The one-dimensional exponential model of H₃

Three electrons on a continuous line repel by w(r) = exp(−r/3), in atomic units. Fixed nuclei of charges 1, 1 and 1 at x = −2.75, 0.25 and 2.75 attract each with v(x) = −exp(−|x + 2.75|/3) − exp(−|x − 0.25|/3) − exp(−|x − 2.75|/3). E is the lowest doublet, and E′ the second doublet. Nuclear repulsion is not included.

Bounds, including those on v, orbital energies and Onsager's cost, are rounded outwards (lower ones down, upper ones up). Gaps and the percentage recovered come from the printed numbers.

Cutting the line at ±14 with Neumann conditions can only lower E, and v ≥ −0.038 outside. With one, two or three electrons out there, their repulsion dropped and the rest bounded as below, the energy is at least −2.515 − 0.038 = −2.553, −1.529 − 2 × 0.038 = −1.605 or −3 × 0.038 = −0.114. So a lower bound for |x| < 14 holds on the whole line, up to −2.553.

At the nuclei, v(−2.75) = −1 − exp(−1) − exp(−11/6) = −1.528, v(0.25) = −exp(−1) − 1 − exp(−5/6) = −1.802 and v(2.75) = −exp(−11/6) − exp(−5/6) − 1 = −1.594. Inside the cuts, orbitals 1 to 5 have energies of at least −1.529, −1.263, −1.023, −0.703, −0.486. Dropping w gives E ≥ −2 × 1.529 − 1.263 = −4.321.

Onsager: w is positive definite, so the three electrons with countercharges 0.8, 0.9 and 0.8 at −2.75, 0.25 and 2.75 have energy ≥ 0, self-terms included. In place of their repulsion, v becomes −0.2 exp(−|x + 2.75|/3) − 0.1 exp(−|x − 0.25|/3) − 0.2 exp(−|x − 2.75|/3), at a cost of ½(3 + 0.8² + 0.9² + 0.8²)w(0) + 0.72w(2.5) + 0.72w(3) + 0.64w(5.5) ≤ 3.226. The new levels inside the cuts give E ≥ −2 × 0.213 − 0.124 − 3.226 = −3.776, recovering 42% of w's effect (about 1.30).

A preliminary trial state gives E ≤ −3.02. Bazley's inequality w ≥ P[P(w + c)⁻¹P]⁻¹P − c holds for any projection P and shift c > 0. If P keeps the orbital products with energy under the cutoff −3.02 + 3c, all others stay at or above −3.02, and a finite matrix gives the bound. Projected singly, the pairs in the orbitals (1,1,2), even or odd under exchange, would trade means for harmonic means:
pair | number | ⟨w⟩ | 1/⟨1/(w + 0.02)⟩ − 0.02
(1,1) even | 1 | 0.642 | 0.555
(1,2) odd | 1.5 | 0.499 − 0.116 ≈ 0.383 | 0.319
(1,2) even | 0.5 | 0.499 + 0.116 ≈ 0.615 | 0.523
First order is about −4.321 + 0.642 + 1.5 × 0.383 + 0.5 × 0.615 ≈ −2.797. The cutoff −2.96 keeps 31 doublets and gives −3.026. The best trial state's main configurations in the first eight orbitals have these uncertified weights.
orbitals | energy | in that matrix's lowest state | in the best trial state
(1,1,2) | −2 × 1.529 − 1.263 = −4.321 | 0.6250 | 0.6164
(1,2,3) | −1.529 − 1.263 − 1.023 = −3.815 | 0.2154 | 0.2185
(1,1,4) | −2 × 1.529 − 0.703 = −3.761 | 0.0894 | 0.0908
(1,1,3) | −2 × 1.529 − 1.023 = −4.081 | 0.0302 | 0.0293
(1,3,4) | −1.529 − 1.023 − 0.703 = −3.255 | 0.0170 | 0.0177
(1,2,5) | −1.529 − 1.263 − 0.486 = −3.278 | 0.0079 | 0.0079
(2,3,3) | −1.263 − 2 × 1.023 = −3.309 | 0.0044 | 0.0037
all others | – | 0.0107 | 0.0157

Rayleigh–Ritz with walls at ±14 gives upper bounds, and gaps are relative to w's effect, 1.30.
c | cutoff | Neumann states | lower | upper | gap | time
0.02 | −2.96 | 31 | −3.026 | −3.015 | 0.85% | 30 ms
0.2 | −2.42 | 82 | −3.0225 | −3.0204 | 0.16% | 40 ms
0.5 | −1.52 | 275 | −3.02177 | −3.02098 | 0.061% | 70 ms
1 | −0.02 | 1086 | −3.02143 | −3.02110 | 0.025% | 0.53 s
So −3.02143 ≤ E ≤ −3.02110. The trial state has ⟨Σw⟩ ≈ 1.08 and largest natural occupations 1.880, 0.999, 0.114, 0.006, with 1.00, 0.99 and 1.01 electrons nearest to x = −2.75, 0.25 and 2.75.

The same method encloses the other state.
state | bound without w (inside the cuts) | main orbitals and weight | lower | upper | minus E
second doublet | −4.081 | (1,2,2), 49% | −2.91450 | −2.91425 | [0.10660, 0.10718]

Moving the three nuclei gives:
spacings | nuclear repulsion | that plus E | E′ − E
2, 1.5 | w(1.5) + w(2) + w(3.5) = 1.4314 | [−2.0473, −2.0462] | [0.20284, 0.20486]
2.5, 2 | w(2) + w(2.5) + w(4.5) = 1.1711 | [−2.06672, −2.06597] | [0.15168, 0.15309]
3, 2.5 | w(2.5) + w(3) + w(5.5) = 0.962357 | [−2.05908, −2.05874] | [0.10660, 0.10718]
3.5, 3 | w(3) + w(3.5) + w(6.5) = 0.7938 | [−2.04191, −2.04156] | [0.07048, 0.07125]
4.5, 4 | w(4) + w(4.5) + w(8.5) = 0.5455 | [−2.01057, −2.01040] | [0.02451, 0.02480]
So along this path the total has a local minimum between (2, 1.5) and (3, 2.5).